The head of the 1 ← 0 band of ⁷Li¹³C⁻

For the ³Σ⁻ state of ⁷Li¹³C⁻, with electron spin ignored, let ρ = r/(2.015 Å) > 0 be the scaled bond length and z = 1 − 1/ρ. At rotational quantum number J, in cm⁻¹,

H_J = 0.9111(−d²/dρ² + J(J + 1)/ρ²) + V, V = 73600z² − 59000z³ − 52000z⁴ − 12000z⁵ + 350000z⁶.

The constant B = 0.9111 belongs to the reduced mass 4.5572 u. V was fitted to B3LYP/def2-TZVPPD energies from 1.67 to 2.72 Å (rms error 2 cm⁻¹ about its unrounded minimum) and made to keep a single well outside that range; the rounded numbers define H_J.

Its eigenvalues are E(v, J), v = 0, 1, …. The R branch has lines R(J) = E(1, J + 1) − E(0, J). Find a J at which they stop rising and turn back, and prove it. All claims are about this model, not about experiment.

Bounds, including derived ones, are rounded outwards (lower ones down, upper ones up). Widths come from the rounded bounds, not all of which are printed.

An uncertified grid solution has rotational constants B₀ = 0.90240 and B₁ = 0.88501. With m = J + 1 the lines are then near 504.09 + 1.78741m − 0.01739m², highest at J ≈ 50.4. The centrifugal term −4Dm³, with D = 0.9111²/73600 = 1.13×10⁻⁵, moves this to 42.9, and the grid's own lines peak at J = 43. A proof needs opposite signs for

R(43) − R(42) = E(1, 44) − E(1, 43) − E(0, 43) + E(0, 42),
R(44) − R(43) = E(1, 45) − E(1, 44) − E(0, 44) + E(0, 43).

Upper bounds alone decide neither. Sharp lower bounds up to v = 1 need a rough one on v = 2. Sturm's theorem gives V ≥ 47200(z + 0.01)² − 14 on z < 1. This Kratzer potential has the exact levels 47200·1.01²·(1 − g/n²) − 14, with g = 47200/0.9111 = 51805.5098 and n = v + ½ + √(g + (J + ½)²). Hence E(2, 42) ≥ 2596.8 (n = 234.042134), E(2, 43) ≥ 2669 (n = 234.227771), E(2, 44) ≥ 2742.6 (n = 234.417571) and E(2, 45) ≥ 2817.6 (n = 234.611525).

At J = 44, the 2 functions ρ^(276 + k) exp(−266ρ), k = 0, 1, have Ritz values θ = 2000.06, 2469.84, rounded up. The residuals (H − θᵢ)φᵢ of the Ritz vectors have the Gram matrix

G ≈ [132.5, −59.92; −59.92, 475.8].

The distances to 2742.6 are d = 742.5, 272.8. Lehmann's lower bounds are the eigenvalues of the matrix form of Temple's formula,

θᵢδᵢⱼ − Gᵢⱼ/√(dᵢdⱼ) ≈ [1999.87, 0.13; 0.13, 2468.09],

namely E(0, 44) ≥ 1999.87 and E(1, 44) ≥ 2468.09.

The table's first two rows take their upper bounds from ρ^276 to ρ^277, times exp(−266ρ), and each later row adds one power at either end. Widths of enclosures are relative to 2B = 1.8222, the spacing of lines near the band's origin. Bounds that are not printed are kept to 7 decimals. Lehmann's times leave out optimizing the Kratzer potential and the exponents.

lower bounds | width of E(0, 44) | width of E(1, 44) | R(43) − R(42) | R(44) − R(43) | time
Kratzer | 2310% | 6420% | [−160, 160] | [−159, 160] | 200 ms
Lehmann, 2 functions | 10% | 96% | [−2.1, 2.1] | [−2.2, 2.2] | 20 ms
Lehmann, 4 functions | 0.17% | 91% | [−1.7, 1.7] | [−1.7, 1.7] | 20 ms
Lehmann, 6 functions | 0.0096% | 0.15% | [0.0064, 0.0128] | [−0.0407, −0.0348] | 30 ms
Lehmann, 8 functions | 3.8×10⁻⁵% | 0.013% | [0.00923, 0.00966] | [−0.03816, −0.03760] | 30 ms
Lehmann, 10 functions | 5.5×10⁻⁶% | 0.00013% | [0.0094650, 0.0094695] | [−0.0378531, −0.0378478] | 30 ms

Both signs are first decided with 6 functions. The last row gives

J | E(0, J) | E(1, J + 1) | R(J)
42 | [1850.3365293, 1850.3365294] | [2395.4540493, 2395.4540513] | [545.1175199, 545.1175220]
43 | [1924.3721882, 1924.3721883] | [2469.4991753, 2469.4991776] | [545.1269870, 545.1269894]
44 | [1999.9584895, 1999.9584896] | [2545.0476259, 2545.0476287] | [545.0891363, 545.0891392]

So the R branch of ⁷Li¹³C⁻ turns back at J = 43, about 41.0 cm⁻¹ above the band's origin. The rigid estimate 50.4 is 7 lines too late, and the corrected one, 42.9, names the right line.

Gaps and ratios use the printed bounds unless stated. Intermediate decimals and uncertified values are each rounded from full precision, but the formula for the lines and both estimates of J use the printed constants.